An acceptor in a cubic valence band

The Luttinger parameters are γ₁ = 1, γ₂ = 0.05 and γ₃ = 0.3. With spin-3/2 matrices J, in effective atomic units, H = 0.5625p² − 0.05Σ_a p_a²J_a² − 0.3Σ_(a<b) p_ap_b(J_aJ_b + J_bJ_a) − 1/r. Enclose E, the lowest level with F_z = L_z + J_z ≡ 3/2 mod 4 and even parity, in the 3D continuum.

Bounds, including intermediate ones, are rounded outwards (lower ones down, upper ones up). Gaps and percentages come from the printed numbers.

The bands' inverse masses are 0.9 and 1.1 along [001], and 0.4 and 1.6 along [111]. The kinetic energy is ½p·Gp for a 12×12 matrix G, whose symmetric choice has eigenvalues 0.08902 (×4), 1.011 (×4), 1.8 (×2) and 2 (×2). The momenta commute, so −0.48iε_abc J_c + 0.33iε_abc J_c³ can be added to G_ab for free, which makes them 0.3957 (×4), 0.4080 (×4), 1.90125 (×2) and 2.49125 (×2).

The kinetic energy is at least 0.1975p², and the sector's lowest Coulomb level has n = 1, so E ≥ −1/(2·0.395·1²) ≥ −1.2659. From above, the trial function e^(−λr) with nℓ, m, spin = 1s, 0, 3/2 has ⟨H⟩ = 0.5λ² − λ, and λ = 1 gives E ≤ −0.5.

To prove E ≥ ε, show that H − ε has no negative eigenvalue. For a share t of the kinetic energy, write H − ε = [t(p² + λ²)/2 − 1/r] + W. The bracket is diagonal in the Sturmians, which are Coulomb functions with the common exponent λ and ⟨1/r⟩ = 1. Its entries are tλn − 1, with n = radial nodes + ℓ + 1, so only the first few are negative. W is a sum of squares ‖Xψ‖². Projecting each Xψ on a few Sturmians can only lower it, and leaves a finite matrix (Bazley–Fox).

Take t = 0.39, λ = 1.95 and ε = −0.7415, so that W = ½p·(G − 0.39)p + 0.0000125. Drop the last term, which is positive. Let c₁ to c₈ be ψ's coefficients on (nℓ, m, spin) = (1s, 0, 3/2), (2s, 0, 3/2), (3s, 0, 3/2), (3d, 2, −1/2), (3d, 1, 1/2), (3d, 0, 3/2), (3d, −1, −3/2), (3d, −2, −1/2). The bracket is nonnegative on all others, and on these it gives
  −0.2395c₁² + 0.521c₂² + 1.2815c₃² + 1.2815c₄² + 1.2815c₅² + 1.2815c₆² + 1.2815c₇² + 1.2815c₈².
Projected on n ≤ 2, the term in p·(G − t)p adds
  0.4461(c₁ − (√3/3)c₃ + (70√3/183)c₄ − (40√3/61)c₅ + (10√6/183)c₆ − (50√3/183)c₈)²
  + 0.1564(c₄ − 0.004598c₅ + 1.290c₆ + 0.8941c₈)²
  + 0.1406(c₅ + 1.243c₆ − 1.501c₇ − 1.701c₈)²
  + 0.06064(c₆ − 0.5475c₇ − 0.4504c₈)²
  + 0.04332(c₇ + 1.162c₈)²
  + 0.03737(c₈)².
The sum has the diagonal 0.207, 0.521, 1.43, 1.63, 2.00, 1.83, 1.66, 2.02. Eliminating c₈ down to c₁ gives the pivots 2.02, 1.57, 1.77, 1.97, 1.54, 1.37, 0.521, 0.010. With no negative pivots, E ≥ −0.7415.

Now every square is projected on n ≤ N + 1 and ℓ ≤ max ℓ + 1. The upper bound is Rayleigh–Ritz's on n ≤ N, with its own λ, and both are checked in interval arithmetic.
N | max ℓ | functions | λ | t | lower | upper | gap/binding | seconds, given λ
1 | 0 | 1 | 1.9 | 0.39 | −0.74 | −0.50 | 0.38 | 0.05
2 | 1 | 2 | 1.9 | 0.39 | −0.717 | −0.50 | 0.34 | 0.06
3 | 2 | 8 | 1.9 | 0.36 | −0.659 | −0.617 | 0.066 | 0.06
5 | 4 | 29 | 1.9 | 0.35 | −0.6420 | −0.6299 | 0.019 | 0.07
7 | 5 | 59 | 1.9 | 0.35 | −0.6370 | −0.6317 | 0.0084 | 0.08
10 | 6 | 156 | 3 | 0.14 | −0.6344 | −0.63264 | 0.0028 | 0.1
14 | 7 | 268 | 4 | 0.079 | −0.63334 | −0.63278 | 8.8e-4 | 0.3
20 | 8 | 640 | 5 | 0.05 | −0.63299 | −0.63283 | 2.5e-4 | 1
The binding energy obeys 0.63283 ≤ −E ≤ 0.63299, and relative gaps use its lower end. The earlier lower bounds fall short of the best upper one by 100% (G's least eigenvalue) and 17% (the worked projection).

Keeping only the lowest angular momenta, at N = 14 and the same λ, with t searched afresh:
max ℓ | its weight in ψ at N = 20 (uncertified) | lower | upper
0 | 0.8950 | −0.78 | −0.49
2 | 0.1019 | −0.6400 | −0.6263
4 | 0.0029 | −0.63375 | −0.63220

The best Ritz function's moments (uncertified), with the first trial's in brackets, are ⟨1/r⟩ ≈ 1.27 (1.00), ⟨r⟩ ≈ 1.23 (1.50), ⟨p²⟩ ≈ 1.99 (1.00), ⟨J_z⟩ ≈ 1.36 (1.50) and ⟨J_z²⟩ ≈ 2.05 (2.25).

Other levels, bounded the same way:
sector | level | lower | upper | level − E ≥ | ≤
F_z ≡ 1/2 mod 4, even | 1 | −0.63318 | −0.63280 | −0.00035 | 0.00019
F_z ≡ 3/2 mod 4, odd | 1 | −0.22549 | −0.22546 | 0.40734 | 0.40753
F_z ≡ 1/2 mod 4, odd | 1 | −0.22549 | −0.22546 | 0.40734 | 0.40753

Varying a factor on γ₂ and γ₃:
factor | binding at least | at most
0.3 | 0.50909 | 0.50929
0.6 | 0.53912 | 0.53934
0.9 | 0.60083 | 0.60114
1 | 0.63283 | 0.63299